Three qubits, and one mode with tilted coupling

With Pauli matrices X, Y, Z and an untruncated oscillator a, in units of a's quantum,
H = 1.5(Z₁ + Z₂ + Z₃) + a†a + (0.5(X₁ − X₂ + X₃) + 0.25(Z₁ − Z₂ + Z₃))(a + a†).
Bound the ground energy E from below, by sums of squares and by constraints on the ground state's moments.

Bounds are rounded outwards (lower ones down, upper ones up). Gaps and percentages come from the printed numbers.

H is real and commutes with the relabelling (3 → 1, 1 → 3). A Ritz state with up to 16 quanta gives E ≤ −5.03449677, which is S ≈ 0.534 below the uncoupled level at −4.500. Dropping the square A†A with A = 0.5(X₁ − X₂ + X₃) + 0.25(Z₁ − Z₂ + Z₃) + a leaves −0.9375 + 1.5(Z₁ + Z₂ + Z₃) + 0.5(X₁X₂ − X₁X₃ + X₂X₃) + 0.25(X₁Z₂ + Z₁X₂ − X₁Z₃ − Z₁X₃ + X₂Z₃ + Z₂X₃) + 0.125(Z₁Z₂ − Z₁Z₃ + Z₂Z₃), so E ≥ −5.5945, a gap of 1.0 S.

Any other squares A†A may be dropped too, if what remains acts on the qubits alone. Letting A combine a, a† and qubit operators of the same symmetry gives −5.0517, closing 97% of that gap. Further terms in A, the best pair first, with the runners-up in brackets:
X₂a and X₂a†: −5.0426, 99% closed (in their place, the pair with Z₂a would reach about −5.0427 and that with X₁X₂X₃a −5.0427).
iY₂a and iY₂a†: −5.03516, 99.9% closed (in their place, the pair with Z₂a would reach about −5.03516 and that with X₁X₃a −5.03721).

Pruned and rounded, such a certificate is H = R + Σ Qᵢⱼvᵢ†vⱼ, with Q positive semidefinite and given by its lower triangle:
v = (X₁ + X₃, i(Y₁ + Y₃), Z₁ + Z₃, X₂, iY₂, Z₂, X₁X₃, Z₁Z₃, a, a†),
Q = [0.28; −0.196, 0.178; 0.141, −0.101, 0.073; −0.278, 0.195, −0.141, 0.279; 0.259, −0.235, 0.134, −0.259, 0.313; −0.174, 0.162, −0.09, 0.174, −0.215, 0.149; −0.015, 0.028, −0.009, 0.015, −0.038, 0.027, 0.01; 0.046, −0.084, 0.026, −0.045, 0.111, −0.08, −0.025, 0.076; 0.375, −0.144, 0.184, −0.375, 0.191, −0.116, 0.032, −0.094, 0.863; 0.125, −0.144, 0.066, −0.125, 0.191, −0.134, −0.032, 0.094, 0, 0.137].
Expanding reproduces H's terms with oscillators, here up to adjoints and relabelling:
X₁a: 0.375 + 0.125 = 0.5
Z₁a: 0.184 + 0.066 = 0.25
X₂a: −0.375 − 0.125 = −0.5
Z₂a: −0.116 − 0.134 = −0.25
a†a: 0.863 + 0.137 = 1
iY₁a: 0.144 − 0.144 = 0
iY₂a: −0.191 + 0.191 = 0
X₁X₃a: 0.032 − 0.032 = 0
Z₁Z₃a: −0.094 + 0.094 = 0
What remains is R = −2.026 + 0.232(X₁ + X₃) + 1.056(Z₁ + Z₃) + 0.43X₂ + 0.982Z₂ + 0.556(X₁X₂ + X₂X₃) + 0.348(X₁Z₂ + Z₂X₃) + 0.47(Y₁Y₂ + Y₂Y₃) + 0.282(Z₁X₂ + X₂Z₃) + 0.18(Z₁Z₂ + Z₂Z₃) − 0.56X₁X₃ − 0.058(X₁Z₃ + Z₁X₃) − 0.406Y₁Y₃ − 0.146Z₁Z₃ − 0.03X₁X₂X₃ − 0.054X₁Z₂X₃ + 0.09Z₁X₂Z₃ + 0.16Z₁Z₂Z₃, whose lowest eigenvalue gives E ≥ −5.091. This short version closes 90% of the first gap.

Allowing every A that is linear in the oscillator is the same as minimizing ⟨H⟩ over moments of degree 2 with all ⟨A†A⟩ ≥ 0, and gives −5.03449752. An eigenstate also has ⟨[H, O]⟩ = 0.
A ground state has ⟨O†[H, O]⟩ ≥ 0 as well, since O cannot lower its energy. One case limits the fourth moment:
O = a²: ⟨X₁a†²a − X₂a†²a + X₃a†²a + 0.5(Z₁a†²a − Z₂a†²a + Z₃a†²a) + 2a†²a²⟩ ≤ 0.

In the table O runs over the products whose commutator fits the degree, and ⟨Oᵢ†[H, Oⱼ]⟩ is a positive matrix. A row keeps the bound from a subset of its constraints if that came out higher.
constraints | moments | lower bound | gap/S | time
degree 2: squares | 127 | −5.03449752 | 1.4e-6 | 20 ms
and [H, O] | 127 | −5.03449683 | 1.1e-7 | 30 ms
and O†[H, O] | 127 | −5.03449683* | 1.1e-7 | 0.2 s
degree 4: squares alone | 311 | −5.03449752 | 1.4e-6 | 0.2 s
and O†[H, O] for O = a² | 311 | −5.03449751 | 1.4e-6 | 0.2 s
and [H, O] | 311 | −5.03449681 | 7.5e-8 | 0.3 s
and O†[H, O] | 311 | −5.03449681* | 7.5e-8 | 7 s
*Proved, but the solver was too inaccurate to tell whether these constraints give more.
Squares of degree 4 alone gain nothing, as their quartic terms cannot cancel. The solver's residuals are bounded with the ground state's ‖aᵏψ‖ ≤ 2.25ᵏ, which follows from taking those powers for O. Maximizing ⟨H⟩ under the last row's constraints gives E ≤ −5.0309 with no trial state.

With ⟨H⟩ held below the Ritz bound, the sixth row encloses these moments of the equal mixture of ground states:
moment | first row's optimum (uncertified) | proved
⟨Z₁⟩ | −0.896 | [−0.8956, −0.8955]
⟨Z₂⟩ | −0.691 | [−0.6913, −0.6912]
⟨X₁a⟩ | −0.508 | [−0.5077, −0.5076]
⟨Z₁a⟩ | −0.847 | [−0.8474, −0.8473]
⟨X₂a⟩ | 0.795 | [0.7948, 0.7949]
⟨Z₂a⟩ | −0.551 | [−0.5512, −0.5511]
⟨a²⟩ | 1.191 | [1.1909, 1.1910]
⟨a†a⟩ | 1.071 | [1.0708, 1.0710]